Temple's inequality by Wick ordering in two dimensions

(a) A particle in two dimensions has H = −∇² + V with V = x⁴/4 + y⁴/10 − xy² + 4x² + 4y² (ħ²/2m = 1). E₀ is its lowest energy. Enclose E₀ from the mean and variance of H in a Gaussian.
(b) As in (a), with V = x⁴/4 + y⁴/5 − xy² + 4x² + 4y².
(c) As in (a), with V = x⁴/4 + y⁴/2 − xy² + 4x² + 4y².

Bounds are rounded outwards (lower ones down, upper ones up), and energy variances are rounded up. Gaps and percentages come from the rounded numbers as printed.

(a) The ground state is unchanged by every reversal of coordinates that keeps V; let E₁ be the next such level. With V₀ = 4x² + 9y²/4,
  V − V₀ = (1/4)(x² − y²/2)² + 3y⁴/80 + (1/4)(xy − 2y)² + 3y²/4
V₀'s first such excited state is the one that grows as x times its Gaussian, at 2 + 3/2 + 4 = 15/2, so E₁ ≥ 15/2 = ρ. If E₁ ≥ ρ, then (H − E₀)(H − ρ) ≥ 0, so a state of mean energy η < ρ and variance σ² gives Temple's bounds η − σ²/(ρ − η) ≤ E₀ ≤ η.

If a Gaussian φ² gives x the variance α, the Wick powers :x²: = x² − α, :x³: = x³ − 3αx and :x⁴: = x⁴ − 6αx² + 3α² are orthogonal, with ⟨(:xⁿ:)²⟩ = n!αⁿ. Mixed powers are their products. In them, the constant term of Hφ/φ is η and the rest gives σ².

Take φ = e^(−x² − y²), with variances (1/4, 1/4). Then
  Hφ/φ = x⁴/4 + y⁴/10 − xy² + 4
    = (1/4):x⁴: + (1/10):y⁴: − :xy²: + (3/8):x²: + (3/20):y²: − (1/4):x: + 1301/320
  σ² = (1/4)²(3/32) + (1/10)²(3/32) + (1/32) + (3/8)²(1/8) + (3/20)²(1/8) + (1/4)²(1/4) ≤ 0.0741
with 42% of that from :xy²:. So η = 1301/320 and E₀ ≥ 1301/320 − 0.0741/(15/2 − 1301/320) > 4.0440.

Take φ = e^(−21x²/20 − 21y²/20), with variances (5/21, 5/21). Then
  Hφ/φ = x⁴/4 + y⁴/10 − xy² − 41x²/100 − 41y²/100 + 21/5
    = (1/4):x⁴: + (1/10):y⁴: − :xy²: − (37/700):x²: − (187/700):y²: − (5/21):x: + 569/140
  σ² = (1/4)²(5000/64827) + (1/10)²(5000/64827) + (250/9261) + (37/700)²(50/441) + (187/700)²(50/441) + (5/21)²(5/21) ≤ 0.0545
with 50% of that from :xy²:. So η = 569/140 and E₀ ≥ 569/140 − 0.0545/(15/2 − 569/140) > 4.0484.

So 4.0484 ≤ E₀ ≤ 4.0643, a gap of 0.39% of the zero-point energy. Numerically (uncertified) E₀ ≈ 4.05712. On the same scale the lower bounds 4.0440 and 4.0484 miss it by 0.32% and 0.21%, and the upper bounds 4.0657 and 4.0643 by 0.21% and 0.18%.

(b) With V₀ = 4x² + 9y²/4,
  V − V₀ = (1/4)(x² − 2y²/3)² + 4y⁴/45 + (1/3)(xy − 3y/2)² + y²
V₀'s first such excited state is the one that grows as x times its Gaussian, at 2 + 3/2 + 4 = 15/2, so E₁ ≥ 15/2 = ρ.

Take φ = e^(−x² − y²), with variances (1/4, 1/4). Then
  Hφ/φ = x⁴/4 + y⁴/5 − xy² + 4
    = (1/4):x⁴: + (1/5):y⁴: − :xy²: + (3/8):x²: + (3/10):y²: − (1/4):x: + 1307/320
  σ² = (1/4)²(3/32) + (1/5)²(3/32) + (1/32) + (3/8)²(1/8) + (3/10)²(1/8) + (1/4)²(1/4) ≤ 0.0854
with 37% of that from :xy²:. So η = 1307/320 and E₀ ≥ 1307/320 − 0.0854/(15/2 − 1307/320) > 4.0593.

Take φ = e^(−21x²/20 − 21y²/20), with variances (5/21, 5/21). Then
  Hφ/φ = x⁴/4 + y⁴/5 − xy² − 41x²/100 − 41y²/100 + 21/5
    = (1/4):x⁴: + (1/5):y⁴: − :xy²: − (37/700):x²: − (87/700):y²: − (5/21):x: + 11999/2940
  σ² = (1/4)²(5000/64827) + (1/5)²(5000/64827) + (250/9261) + (37/700)²(50/441) + (87/700)²(50/441) + (5/21)²(5/21) ≤ 0.0505
with 53% of that from :xy²:. So η = 11999/2940 and E₀ ≥ 11999/2940 − 0.0505/(15/2 − 11999/2940) > 4.0665.

So 4.0665 ≤ E₀ ≤ 4.0813, a gap of 0.36% of the zero-point energy. Numerically (uncertified) E₀ ≈ 4.07501. On the same scale the lower bounds 4.0593 and 4.0665 miss it by 0.39% and 0.21%, and the upper bounds 4.0844 and 4.0813 by 0.23% and 0.15%.

(c) With V₀ = 4x² + 4y²,
  V − V₀ = (1/4)(x² − y²)² + (1/4)(y² − 1)² + (1/2)(xy − y)² − 1/4
V₀'s first such excited state is the one that grows as x times its Gaussian, at 2 + 2 + 4 = 8, so E₁ ≥ 8 − 1/4 = 31/4 = ρ.

Take φ = e^(−x² − y²), with variances (1/4, 1/4). Then
  Hφ/φ = x⁴/4 + y⁴/2 − xy² + 4
    = (1/4):x⁴: + (1/2):y⁴: − :xy²: + (3/8):x²: + (3/4):y²: − (1/4):x: + 265/64
  σ² = (1/4)²(3/32) + (1/2)²(3/32) + (1/32) + (3/8)²(1/8) + (3/4)²(1/8) + (1/4)²(1/4) ≤ 0.165
with 43% of that from :y²:. So η = 265/64 and E₀ ≥ 265/64 − 0.165/(31/4 − 265/64) = 45863/11200 > 4.0949.

Take φ = e^(−13x²/12 − 13y²/12), with variances (3/13, 3/13). Then
  Hφ/φ = x⁴/4 + y⁴/2 − xy² − 25x²/36 − 25y²/36 + 13/3
    = (1/4):x⁴: + (1/2):y⁴: − :xy²: − (163/468):x²: − (1/468):y²: − (3/13):x: + 8381/2028
  σ² = (1/4)²(1944/28561) + (1/2)²(1944/28561) + (54/2197) + (163/468)²(18/169) + (1/468)²(18/169) + (3/13)²(3/13) ≤ 0.0711
with 35% of that from :xy²:. So η = 8381/2028 and E₀ ≥ 8381/2028 − 0.0711/(31/4 − 8381/2028) > 4.1129.

So 4.1129 ≤ E₀ ≤ 4.1327, a gap of 0.48% of the zero-point energy. Numerically (uncertified) E₀ ≈ 4.12499. On the same scale the lower bounds 4.0949 and 4.1129 miss it by 0.73% and 0.29%, and the upper bounds 4.1407 and 4.1327 by 0.38% and 0.19%.